The equation of state of the ionic Hubbard model on the dimerized chain

Spin-½ electrons move on an infinite one-dimensional lattice with sites A and B in each cell. Each cell's bonds, with the far end's cell offset in brackets, are of two types:
  α (strong): A–B, with t = 1
  β (weak): B–A(1), with t = 0.3
Each site has two bonds.

  H = −Σ_bonds t T_ij + Σ_sites [U d_i + ε n_i],

with T_ij = Σ_σ (c†_iσ c_jσ + h.c.), n_i = n_i↑ + n_i↓ and d_i = n_i↑ n_i↓. Here U = 4; ε = 0.5 on A; ε = −0.5 on B. Let e(n) be the ground-state energy per site at n electrons per site. What do bounds on it prove about the chemical potential, the charge gap at n = 1/2 and phase separation?

Bounds are rounded outwards (lower ones down, upper ones up), and the lines' intercepts down. Percentages come from the printed numbers.

Lower bounds come from Anderson's argument. In a symmetry-averaged state equivalent terms have equal means, so one cell of H − μ Σ n_i has the same mean as any cluster operator h with the same total coefficient for each type of term. That mean is at least the lowest level of h over all particle numbers. The coefficients are optimized on the sites A0 B0 A1 B1, and then on A0 B0 A1 B1 A2 B2 A3, there with T_ij and S_i·S_j allowed on further pairs (S_i the spin at i), in 3 s a point. Sites are named by position, so B1 is site B of cell 1. Upper bounds are from matrix-product states of bond dimension up to 56. The gap between the two is given relative to the energy that the upper bound gains over uncorrelated sites, filled at random so as to minimize just the on-site terms.

At n = 1/2, with sites numbered from 1 as listed, the coefficients on four sites, at μ = −0.15, round to
  h = −0.45 T_12 − 0.55 T_34 − 0.3 T_23 + 0.82 d_1 + 3.18 d_3 + 3.08 d_2 + 0.92 d_4 + 0.1 n_1 + 0.55 n_3 − 0.28 n_2 − 0.07 n_4.
With 0, 1, 2, … electrons the lowest levels are about 0.00, −0.67, −1.064, −1.053, −0.86, 0.32, 1.74, 4.69, 8.60. The proved minimum gives e ≥ [−1.0636 − 0.15]/2 = −0.6068.

The table's other lower bounds, including all those on 7 sites, come from separate certificates that are not shown. Unless stated otherwise, what follows uses the better lower bound in each row. Each certificate holds at every density, as a line of slope μ below e(n).
n | lower bound, 4 sites | lower bound, 7 sites | upper bound | uncorrelated sites | gap | the better bound's line
1/4 | −0.3483 | −0.3348 | −0.3297 | −0.1250 | 2.5% | −0.0286 − 1.225n
1/2 | −0.6068 | −0.5868 | −0.5844 | −0.2500 | 0.72% | −0.3538 − 0.466n
3/4 | −0.5861 | −0.5649 | −0.5563 | −0.1250 | 2.0% | −0.8034 + 0.318n
1 | −0.4496 | −0.4416 | −0.4413 | 0 | 0.068% | −2.3526 + 1.911n
7/6 | 0.1235 | 0.1344 | 0.1413 | 0.5833 | 1.6% | −3.9828 + 3.529n
5/4 | 0.4139 | 0.4352 | 0.4437 | 0.8750 | 2.0% | −4.1486 + 3.667n
3/2 | 1.3932 | 1.4133 | 1.4156 | 1.7500 | 0.69% | −5.3967 + 4.54n
5/3 | 2.2307 | 2.2377 | 2.2430 | 2.5000 | 2.1% | −6.204 + 5.065n
7/4 | 2.6517 | 2.6652 | 2.6703 | 2.8750 | 2.5% | −6.4996 + 5.237n
Exactly, e(0) = 0 and e(2) = 4.

Since e is convex, its slopes on either side of n lie between those of any chords to a lower and a higher density. The best chords give:
  n = 1/4: μ ≥ (−0.3348 − 0)/0.25 ≥ −1.34 and μ ≤ (−0.5844 + 0.3348)/0.25 ≤ −0.99
  n = 1/2: μ ≥ (−0.5868 + 0.3297)/0.25 ≥ −1.03 and μ ≤ (−0.5563 + 0.5868)/0.25 ≤ 0.13
  n = 3/4: μ ≥ (−0.5649 + 0.5844)/0.25 ≥ 0.07 and μ ≤ (−0.4413 + 0.5649)/0.25 ≤ 0.50
  n = 1: μ ≥ (−0.4416 + 0.5563)/0.25 ≥ 0.45 and μ ≤ (0.1413 + 0.4416)/(1/6) ≤ 3.50
  n = 7/6: μ ≥ (0.1344 + 0.4413)/(1/6) ≥ 3.45 and μ ≤ (0.4437 − 0.1344)/(1/12) ≤ 3.72
  n = 5/4: μ ≥ (0.4352 − 0.1413)/(1/12) ≥ 3.52 and μ ≤ (1.4156 − 0.4352)/0.25 ≤ 3.93
  n = 3/2: μ ≥ (1.4133 − 0.4437)/0.25 ≥ 3.87 and μ ≤ (2.2430 − 1.4133)/(1/6) ≤ 4.98
  n = 5/3: μ ≥ (2.2377 − 1.4156)/(1/6) ≥ 4.93 and μ ≤ (2.6703 − 2.2377)/(1/12) ≤ 5.20
  n = 7/4: μ ≥ (2.6652 − 2.2430)/(1/12) ≥ 5.06 and μ ≤ (4 − 2.6652)/0.25 ≤ 5.34
The charge gap at n = 1/2, the jump of the slope, is at most 0.13 + 1.03 = 1.16. Chords cannot show that it is positive.

If two densities coexist, e is linear between them. That rules out these pairs, and any that enclose them:
  0 and 1/2: mixed with weights 1/2 and 1/2, they have energy at least −0.2934, but e(1/4) ≤ −0.3297;
  1/4 and 3/4: mixed with weights 1/2 and 1/2, they have energy at least −0.4499, but e(1/2) ≤ −0.5844;
  1/2 and 1: mixed with weights 1/2 and 1/2, they have energy at least −0.5142, but e(3/4) ≤ −0.5563;
  3/4 and 7/6: mixed with weights 2/5 and 3/5, they have energy at least −0.1454, but e(1) ≤ −0.4413;
  1 and 5/4: mixed with weights 1/3 and 2/3, they have energy at least 0.1429, but e(7/6) ≤ 0.1413;
  7/6 and 3/2: mixed with weights 3/4 and 1/4, they have energy at least 0.4541, but e(5/4) ≤ 0.4437;
  5/4 and 5/3: mixed with weights 2/5 and 3/5, they have energy at least 1.5167, but e(3/2) ≤ 1.4156;
  3/2 and 7/4: mixed with weights 1/3 and 2/3, they have energy at least 2.2479, but e(5/3) ≤ 2.2430;
  5/3 and 2: mixed with weights 3/4 and 1/4, they have energy at least 2.6782, but e(7/4) ≤ 2.6703.

At a given μ the density minimizes e − μn. A line a + sn and a trial value Φ of e − μn then require a + (s − μ)n ≤ Φ.
  At μ = 0 the state with n = 1/2 reaches −0.5844, so n ≥ (−0.5844 + 0.3538)/(−0.466) ≥ 0.49 and n ≤ (−0.5844 + 0.8034)/0.318 ≤ 0.69.
  At μ = 1.5 the state with n = 1 reaches −1.9413, so n ≥ (−1.9413 + 0.8034)/(0.318 − 1.5) ≥ 0.96 and n ≤ (−1.9413 + 2.3526)/(1.911 − 1.5) ≤ 1.01.
  At μ = 2.5 the state with n = 1 reaches −2.9413, so n ≥ (−2.9413 + 2.3526)/(1.911 − 2.5) ≥ 0.99 and n ≤ (−2.9413 + 3.9828)/(3.529 − 2.5) ≤ 1.02.
  At μ = 4 the state with n = 3/2 reaches −4.5844, so n ≥ (−4.5844 + 4.1486)/(3.667 − 4) ≥ 1.30 and n ≤ (−4.5844 + 5.3967)/(4.54 − 4) ≤ 1.51.